A band-filling lower bound for the Hubbard model on the trellis lattice at n = 1

Spin-½ electrons move on an infinite two-dimensional lattice with sites A and B in each cell. Each cell's bonds, with the far end's cell offset in brackets, are of three types:
  α (legs): A–A(1,0), B–B(1,0)
  β (rungs): A–B
  γ (between ladders): B–A(0,1), B–A(1,1)
Each site has five bonds.

  H = −Σ_bonds t T_ij + Σ_sites U d_i,

with T_ij = Σ_σ (c†_iσ c_jσ + h.c.), n_i = n_i↑ + n_i↓ and d_i = n_i↑ n_i↓. Here t = 1 and U = 4. There is n = 1 electron per site, and e is the ground-state energy per site. How well does Pauli's principle for the Hubbard operators bound e?

Bounds are rounded outwards (lower ones down, upper ones up), and a tiny safety margin can shift even round values. Gaps and percentages come from the printed numbers.

All sites are equivalent, so a ground state averaged over lattice symmetries and spin rotations has ⟨n_iσ⟩ = 1/2. Split c_σ into ξ_σ = c_σ(1 − n_−σ) and η_σ = c_σ n_−σ. Their mean anticommutators are 1/2 and 1/2, with no cross term. On a site Σ_σ η†η = 2d and ξ†η = 0, so for any μ and λ, H − μN is a quadratic form in (ξ, η). Each level ε of the hopping matrix gives it the block [[ε − μ, ε − λ], [ε − λ, ε − μ + 2]]. Since 0 ≤ A†A ≤ {A, A†} for any sum A of these operators, the matching block of occupations lies between 0 and diag(1/2, 1/2). Its least energy f is the sum of the negative eigenvalues of that diagonal matrix times the form's block. They solve E² − τE + D = 0, with τ the product's trace and D its determinant. With both spins,
  e ≥ μ + 2 avg f(ε),
where avg is the mean over the levels.

At wave vector k the levels solve ε² + (4 cos k₁)ε − 1 − 2 cos k₁ − 2 cos k₂ + 2 cos 2k₁ − 2 cos(k₁ + k₂) = 0. Let w sum the products of t over the walks of j steps from A to each site. By j:
    1: 1 on B(−1,−1), A(−1,0), B(0,−1), B, A(1,0). Σw² = 5.
    2: 5 on A; 2 on B(−2,−1), B(−1,−1), B(−1,0), B(0,−1), B(1,−1), B(1,0); 1 on A(−2,0), A(−1,−1), A(−1,0), A(0,−1), A(0,1), A(1,0), A(1,1), A(2,0). Σw² = 57.
    3: 12 on A(−1,0), A(1,0); 11 on 3 sites; 6 on A; 4 on B(−2,−1), B(1,−1); 3 on 14 sites; 2 on 3 sites; 1 on 6 sites. Σw² = 863.
    4: 57 on A; 36 on B(−1,−1), B(0,−1); 32 on 4 sites; 26 on A(−1,0), A(1,0); 23 on A(−2,0), A(2,0); 20 on 4 sites; 16 on B; 8 on 11 sites; 6 on 6 sites; 4 on 10 sites; 2 on A(−1,−2), A(1,2); 1 on 6 sites. Σw² = 15297.
    5: 180 on A(−1,0), A(1,0); 171 on B(−1,−1), B(0,−1); 161 on B; 140 on A; 101 on B(−2,−1), B(1,−1); 80 on 6 sites; 78 on B(−1,0), B(1,0); 73 on B(−2,0), B(2,0); 71 on B(−3,−1), B(2,−1); 70 on 4 sites; 58 on B(−1,−2); 41 on B(−2,−2), B(0,−2); 40 on A(−3,0), A(3,0); 31 on B(0,1), B(1,1); 22 on B(−3,−2), B(1,−2); 20 on 6 sites; 15 on B(−4,−1), B(3,−1); 13 on B(−1,1), B(2,1); 10 on 16 sites; 5 on 8 sites; 3 on B(−2,−3), B(−1,−3); 2 on B(1,2); 1 on 6 sites. Σw² = 297945.
The moment M_j = avg ε^j is (−1)^j w at the start, and M_2j = Σw². These and longer walks give M_1 = 0, M_2 = 5, M_3 = −6, M_4 = 57, M_5 = −140, M_6 = 863, M_7 = −2940 and M_8 = 15297.

A site's |t| add up to 5, so x = ε/5 lies in [−1, 1], and any polynomial p(x) ≤ f there gives a bound. It suffices that p ≤ 0, p ≤ τ and p² − τp + D ≥ 0, which exact root isolation confirms. The mean of x^j is M_j/5^j.
  μ = 0.8, λ = 0: τ = ε + 0.2, D = 0.1ε − 0.24, p = −2.55x² + 2.5x − 0.615, and 0.8 + 2(−0.615 − 2.55 × 0.2) gives e ≥ −1.4500.
  μ = 1.1, λ = 0.2: τ = ε − 0.1, D = 0.05ε − 0.2575, p = 1.461x⁴ − 0.165x³ − 3.392x² + 2.763x − 0.67, and 1.1 + 2(−0.67 − 3.392 × 0.2 − 0.165 × (−0.048) + 1.461 × 0.0912) gives e ≥ −1.3145.
  μ = 1.2, λ = 0.2: τ = ε − 0.2, D = −0.25, p = −3.237x⁶ − 0.036x⁵ + 5.317x⁴ − 0.308x³ − 4.458x² + 2.822x − 0.65, and 1.2 + 2(−0.65 − 4.458 × 0.2 − 0.308 × (−0.048) + 5.317 × 0.0912 − 0.036 × (−0.0448) − 3.237 × 0.055232) gives e ≥ −1.2382.
For the last, with each entry rounded from its exact value:
ε | τ | D | roots | f | p
−5 | −5.200 | −0.250 | −5.248, 0.048 | −5.248 | −5.506
−3.75 | −3.950 | −0.250 | −4.012, 0.062 | −4.012 | −4.029
−2.5 | −2.700 | −0.250 | −2.790, 0.090 | −2.790 | −2.854
−1.25 | −1.450 | −0.250 | −1.606, 0.156 | −1.606 | −1.609
0 | −0.200 | −0.250 | −0.610, 0.410 | −0.610 | −0.650
1.25 | 1.050 | −0.250 | −0.200, 1.250 | −0.200 | −0.208
2.5 | 2.300 | −0.250 | −0.104, 2.404 | −0.104 | −0.111
3.75 | 3.550 | −0.250 | −0.069, 3.619 | −0.069 | −0.073
5 | 4.800 | −0.250 | −0.052, 4.852 | −0.052 | −0.550

Upper bounds come from trial states. Uncorrelated sites, filled at random so as to minimize just the on-site terms, have energy 0. A Hartree–Fock state in a doubled cell (local spins up to 0.32, hardly any net spin) gives e ≤ −0.8345. Separate strips holding 9/10 of the bonds, in matrix-product states of bond dimension 120, give e ≤ −0.8419. A gap is the distance from a lower bound to −0.8419, relative to the energy 0.8419 gained over the uncorrelated sites.

Higher degrees use longer walks:
highest degree allowed | μ | λ | lower bound | gap | seconds
2 | 0.8 | 0 | −1.4500 | 72% | 0.3
4 | 1.1 | 0.2 | −1.3145 | 56% | 0.3
6 | 1.2 | 0.2 | −1.2382 | 47% | 0.4
8 | 1.31 | 0.4 | −1.1958 | 42% | 0.5
12 | 1.4 | 0.36 | −1.1864 | 41% | 0.8
16 | 1.34 | 0.36 | −1.1849 | 41% | 0.9
24 | 1.31 | 0.37 | −1.1841 | 41% | 2

Bounding the two parts of H separately gives −1.8119 for the free band (at degree 24) and 0 for the on-site term, a gap of 115%. The table's last row closes 65% of that. With λ = μ, so that no multiple of ξ†η = 0 is added to H − μ Σ c†c, degree 24 gives −1.4528 in place of −1.1841.

Anderson's bound instead spreads one cell of H − μN over equivalent terms of an operator h on the sites B00 A01 B10 A11 B11 A21, numbered from 1, and takes its lowest level over all particle numbers. Sites are named by position, so B10 is site B of cell (1,0). The best weights, at μ = 2.17, round to
  h = −0.14 T_13 − 1.86(T_24 + T_46)/2 − T_45 − 0.19(T_12 + T_36)/2 − 1.81(T_14 + T_34)/2 + 1.06(d_1 + d_3)/2 + 0.95(d_2 + d_6)/2 + 5.48 d_4 + 0.51 d_5 − 0.71(n_1 + n_3)/2 − 0.54(n_2 + n_6)/2 − 2.88 n_4 − 0.21 n_5.
With 0, 1, 2, … electrons the lowest levels are about 0.00, −4.07, −6.32, −6.62, −6.91, −7.11, −7.171, −7.163, −6.97, −6.73, −6.39, −4.46, −0.68. The proved minimum gives e ≥ [−7.1714 + 2.17 × 2]/2 = −1.4157. A separate certificate, not shown, has less rounded coefficients, and its own minimum over all particle numbers gives −1.4139.
Below, n varies, and new upper bounds are from mean-field states.
n | separate parts | degree 24 | cluster | upper bound
1/4 | −1.0218 | −1.0020 | −1.2078 | −0.9542
1/2 | −1.6421 | −1.5091 | −1.7516 | −1.3858
3/4 | −1.8496 | −1.5302 | −1.7550 | −1.2753
1 | −1.8119 | −1.1841 | −1.4139 | −0.8419
The cluster never beats the degree-24 bound here.

Result: −1.1841 ≤ e ≤ −0.8419, a gap of 41%. The lower bound comes from band filling at degree 24, by a separate certificate that is not shown.